Seven impenetrable particles of unequal masses

Point particles of masses 6, 1, 4, 1, 4, 6 and 6 keep that order in a hard box of length 1. H = −Σ(1/mᵢ)∂ᵢ², and ψ vanishes at every contact, so this is a billiard in a 7-simplex. Bound its ground energy E, in units of π².

Bounds are rounded outwards (lower ones down, upper ones up). Percentages come from the printed bounds.

Equal masses m are free fermions with E = 140/m, and adding mass lowers E, so 70/3 ≤ E ≤ 140.

Let s₀, …, s₇ be the gaps. Their product φ is positive, and its local energy Hφ/φ, whose minimum is a lower bound (Barta), is 1/(3s₀s₁) + 2/(s₁s₂) + 1/(2s₂s₃) + 2/(s₃s₄) + 1/(2s₄s₅) + 1/(3s₅s₆) + 1/(3s₆s₇). Apply AM–GM with the weights (4, 8, 2, 8, 3, 3, 4)/32. The resulting monomial is least at s = (4, 12, 10, 10, 11, 6, 7, 4)/64, so π²E ≥ 8×32³/(4⁸·6⁶·7⁷·8¹⁸·10²⁰·11¹¹·12¹⁵·18³·24⁸)^(1/32), or E ≥ 30.43.

Dropping the kinetic energy of every (k + 1)-th particle turns it into a wall that may stand anywhere. A block between walls costs e/length², and by Hölder the blocks together cost at least (Σ∛e)³. Unequal blocks are triangles and tetrahedra, certified by finite elements. Their e and all cube roots are rounded down.

k | frozen particles | blocks' masses and e | cost
1 | 1, 3, 5, 7 | (1) 1; (1) 1; (6) 1/6 | (1 + 1 + 0.550)³ ≥ 16.58
1 | 2, 4, 6 | (6) 1/6; (4) 1/4; (4) 1/4; (6) 1/6 | (0.550 + 0.629 + 0.629 + 0.550)³ ≥ 13.11
2 | 1, 4, 7 | (1, 4) 2.812; (4, 6) 1.031 | (1.411 + 1.010)³ ≥ 14.19
2 | 2, 5 | (6) 1/6; (4, 1) 2.812; (6, 6) 5/6 | (0.550 + 1.411 + 0.941)³ ≥ 24.43
2 | 3, 6 | (6, 1) 2.475; (1, 4) 2.812; (6) 1/6 | (1.352 + 1.411 + 0.550)³ ≥ 36.36
3 | 1, 5 | (1, 4, 1) 10.34; (6, 6) 5/6 | (2.178 + 0.941)³ ≥ 30.34
3 | 2, 6 | (6) 1/6; (4, 1, 4) 6.027; (6) 1/6 | (0.550 + 1.819 + 0.550)³ ≥ 24.87
3 | 3, 7 | (6, 1) 2.475; (1, 4, 6) 5.678 | (1.352 + 1.784)³ ≥ 30.84
3 | 4 | (6, 1, 4) 5.466; (4, 6, 6) 2.713 | (1.761 + 1.394)³ ≥ 31.40

Each particle moves in k of its k + 1 rows, so E ≥ 16.58 + 13.11 ≥ 29.69, E ≥ (14.19 + 24.43 + 36.36)/2 ≥ 37.49 and E ≥ (30.34 + 24.87 + 30.84 + 31.40)/3 ≥ 39.15. From above, try Πsᵃ, with a power a for each gap.

gap | adjacent Σ1/m | a | Σ(1/m)/(2a − 1) | mean s
s₀ | 1/6 | 1 | 1/6 | 3/31 = 0.097
s₁ | 1/6 + 1 = 7/6 | 7/4 | 7/15 | 4.5/31 = 0.145
s₂ | 1 + 1/4 = 5/4 | 7/4 | 1/2 | 4.5/31 = 0.145
s₃ | 1/4 + 1 = 5/4 | 7/4 | 1/2 | 4.5/31 = 0.145
s₄ | 1 + 1/4 = 5/4 | 7/4 | 1/2 | 4.5/31 = 0.145
s₅ | 1/4 + 1/6 = 5/12 | 5/4 | 5/18 | 3.5/31 = 0.113
s₆ | 1/6 + 1/6 = 1/3 | 5/4 | 2/9 | 3.5/31 = 0.113
s₇ | 1/6 | 1 | 1/6 | 3/31 = 0.097

With Σ(2a + 1) = 31 and the fourth column's sum, Dirichlet's integral gives π²E ≤ 30×29×(14/5)/4. A polynomial factor improves on it:

degree | terms | E ≤ | excess over 39.15 | time
0 | 1 | 61.71 | 58% | 6 ms
1 | 8 | 59.43 | 52% | 7 ms
2 | 36 | 55.25 | 41% | 9 ms
3 | 120 | 53.43 | 36% | 30 ms

So 39.15 ≤ E ≤ 53.43, where the lower bound is that of k = 3. The last trial state has the mean gaps (0.084, 0.152, 0.156, 0.157, 0.156, 0.110, 0.102, 0.083).